Whole electrons as constraints: FClN⁺ as the N–Cl bond stretches, (8e, 7o)

The model geometry is Cs, with these bond lengths in Å: N–Cl 1.43; Cl–F 1.64. Angle: F–Cl–N 119°. From there N–Cl is set to r = 1.43, 2.1, 2.4 and 2.9 Å, the pieces moving rigidly. At each point H is the Coulomb Hamiltonian of 8 electrons in the 7 active orbitals of a ¹A′ CASSCF/def2-SVP solution, with 12 inner orbitals (10 a′, 2 a″) kept full. This finite model is defined by its integrals in double precision, and its lower bounds say nothing about the continuum.

The active orbitals are rotated to diagonalize their Löwdin population on one side of the bond, A (N), assigned to A if that exceeds ½, and made natural within each side. At 2.9 Å, A has orbitals 1, 2, 3, 4 and 5 of these (Cs labels), where outer means beyond the valence shells:
1 (a′): N 2s
2 (a′): N 2p
3 (a′): N 2p
4 (a″): N 2pπ
5 (a′): outer N p
6 (a″): Cl 3pπ
7 (a′): Cl 3p

E(r) is H's lowest singlet eigenvalue, in millihartree (mEh) from −612.581 hartree, and the stretching energy is E(2.9 Å) − E(1.43 Å). Do the density-matrix lower bounds share out fractions of an electron, and what does it buy to forbid that?

Energy bounds are rounded outwards (lower ones down, upper ones up). The gaps and percentages that follow come from the printed numbers.

⟨H⟩ is linear in the one- and two-electron density matrices (the moments), so its minimum under conditions that every state obeys is a lower bound, here certified in interval arithmetic. The minimizing moments are called the optimum. With annihilators a, occupations n = a†a and their total N, ⟨B†B⟩ ≥ 0 for any linear combination B of monomials aa (D), a†a† (Q) or a†a (G). For aaa (T1) or a†aa (T2), the three-electron terms cancel in ⟨B†B + BB†⟩ ≥ 0. The moments are spin-invariant, and obey the sum rules ⟨X(N − 8)⟩ = ⟨XS_z⟩ = 0 for X = 1 or a†a.

A count K, meaning a sum of occupations with integer coefficients, has integer eigenvalues, so ⟨(K − j)(K − j − 1)⟩ ≥ 0 for every whole j. This cut is linear in the moments. It says that if ⟨K⟩ has the fractional part f, then K's variance is at least f(1 − f), where G only asks for 0.

Full CI gives a numerically exact trial state Ψ, and a stretching energy of 175.288 mEh. Each lower bound below is followed by its gap to the trial energy, as a share of that. N_A counts the active electrons on A, and is listed by its mean and variance (rounded and uncertified).
r | E ≤ | N_A in Ψ | E ≥ by DQG | its N_A | E ≥ by DQG+T1+T2 | its N_A
1.43 Å | −0.350 | 4.773, 0.718 | −10.99 (6.1%) | 4.769, 0.672 | −1.398 (0.60%) | 4.772, 0.709
2.1 Å | 113.004 | 4.618, 0.358 | 98.79 (8.1%) | 4.615, 0.298 | 111.098 (1.1%) | 4.619, 0.346
2.4 Å | 140.874 | 4.692, 0.255 | 132.04 (5.0%) | 4.698, 0.248 | 139.953 (0.53%) | 4.692, 0.254
2.9 Å | 174.938 | 4.752, 0.195 | 166.67 (4.7%) | 4.742, 0.199 | 174.012 (0.53%) | 4.749, 0.196
At 2.9 Å neither optimum clearly breaks the cut for N_A, but other counts can still be too sharp. (A's number of orbitals is 5 at 2.9 Å but 4 at 1.43 Å and 4 at 2.1 Å, which shifts N_A between rows by itself.)

At 2.9 Å, Ψ has the leading weights |2210021⟩ 0.525, |2012021⟩ 0.194, |2200022⟩ 0.174, |2002022⟩ 0.068 (digits are occupations), and the mean occupations 1.98, 1.46, 0.75, 0.56, 0.01, 1.98, 1.27. The DQG optimum has 1.98, 1.34, 0.74, 0.66, 0.02, 1.97, 1.29. A search over coefficients 0 and ±1 now adds, at first one at a time, cuts that are violated by over 0.001 (n with no arrow counts both spins). Each line describes the optimum under the cuts above it, only the first few are shown, and a sum marked ≈ was taken before rounding. From DQG, each line's cut is the best of up to six tried.

From DQG, where E ≥ 166.67:
K = n₂↑ + n₄↑ − n₆↓ − n₇↓ has the mean −0.6264 and the variance 0.2291, below 0.3736×0.6264 = 0.2340 (in Ψ, −0.6181 and 0.2449). Imposing ⟨K(K + 1)⟩ ≥ 0 gives E ≥ 166.73, with 0.7% of the gap closed.
K = n₁↑ + n₆↑ + n₇↑ − n₁↓ has the mean 1.6289 and the variance 0.2312, below 0.6289×0.3711 = 0.2334 (in Ψ, 1.6240 and 0.2381). Imposing ⟨(K − 1)(K − 2)⟩ ≥ 0 gives E ≥ 166.79, with 1.5% of the gap closed so far.
K = n₂↑ + n₅↑ − n₅↓ has the mean 0.6739 and the variance 0.2175, below 0.6739×0.3261 = 0.2198 (in Ψ, 0.7283 and 0.1988). Imposing ⟨K(K − 1)⟩ ≥ 0 gives E ≥ 166.86, with 2.3% of the gap closed so far.

At 2.1 Å, the orbitals are 1 [N 2s, a′], 2 [N 2p, a′], 3 [N 2p, a′], 4 [N 2pπ, a″], 5 [Cl 3pπ, a″], 6 [Cl 3p, a′] and 7 [partly outer, a′], with the first 4 on A. Ψ has the leading weights |2210210⟩ 0.394, |2200220⟩ 0.246, |2110211⟩ 0.095, |2201120⟩ 0.076, and the mean occupations 1.96, 1.72, 0.67, 0.27, 1.86, 1.35, 0.17. The DQG optimum has 1.95, 1.68, 0.66, 0.32, 1.84, 1.36, 0.19.

From DQG, where E ≥ 98.79:
K = n₂↑ + n₅ + n₇↑ has the mean 2.7734 and the variance 0.1703, below 0.7734×0.2266 = 0.1753 (in Ψ, 2.8044 and 0.1644). Imposing ⟨(K − 2)(K − 3)⟩ ≥ 0 gains next to nothing.

The lower bounds after up to 7 such cuts each, with the share of each gap that the cut for N_A alone closes, and that all of them close (– if the search found none violated by over 0.001 at the start, or there was no gap):
r | DQG and cuts | N_A alone | all cuts | DQG+T1+T2 and cuts | N_A alone | all cuts
1.43 Å | −10.92 (6.0%) | – | 0.7% | −1.398 (0.60%) | – | –
2.1 Å | 98.81 (8.1%) | – | 0.1% | 111.098 (1.1%) | – | –
2.4 Å | 132.17 (5.0%) | – | 1.5% | 139.953 (0.53%) | – | –
2.9 Å | 166.89 (4.6%) | – | 2.7% | 174.012 (0.53%) | – | –

At 2.9 Å, DQG with cuts (10 s, the whole search included) is still looser than DQG+T1+T2 without (2.5 s). In this orbital space the stretching energy is at least 166.67 − (−0.350) = 167.02 mEh by DQG, and at least 174.012 − (−0.350) = 174.362 by DQG+T1+T2.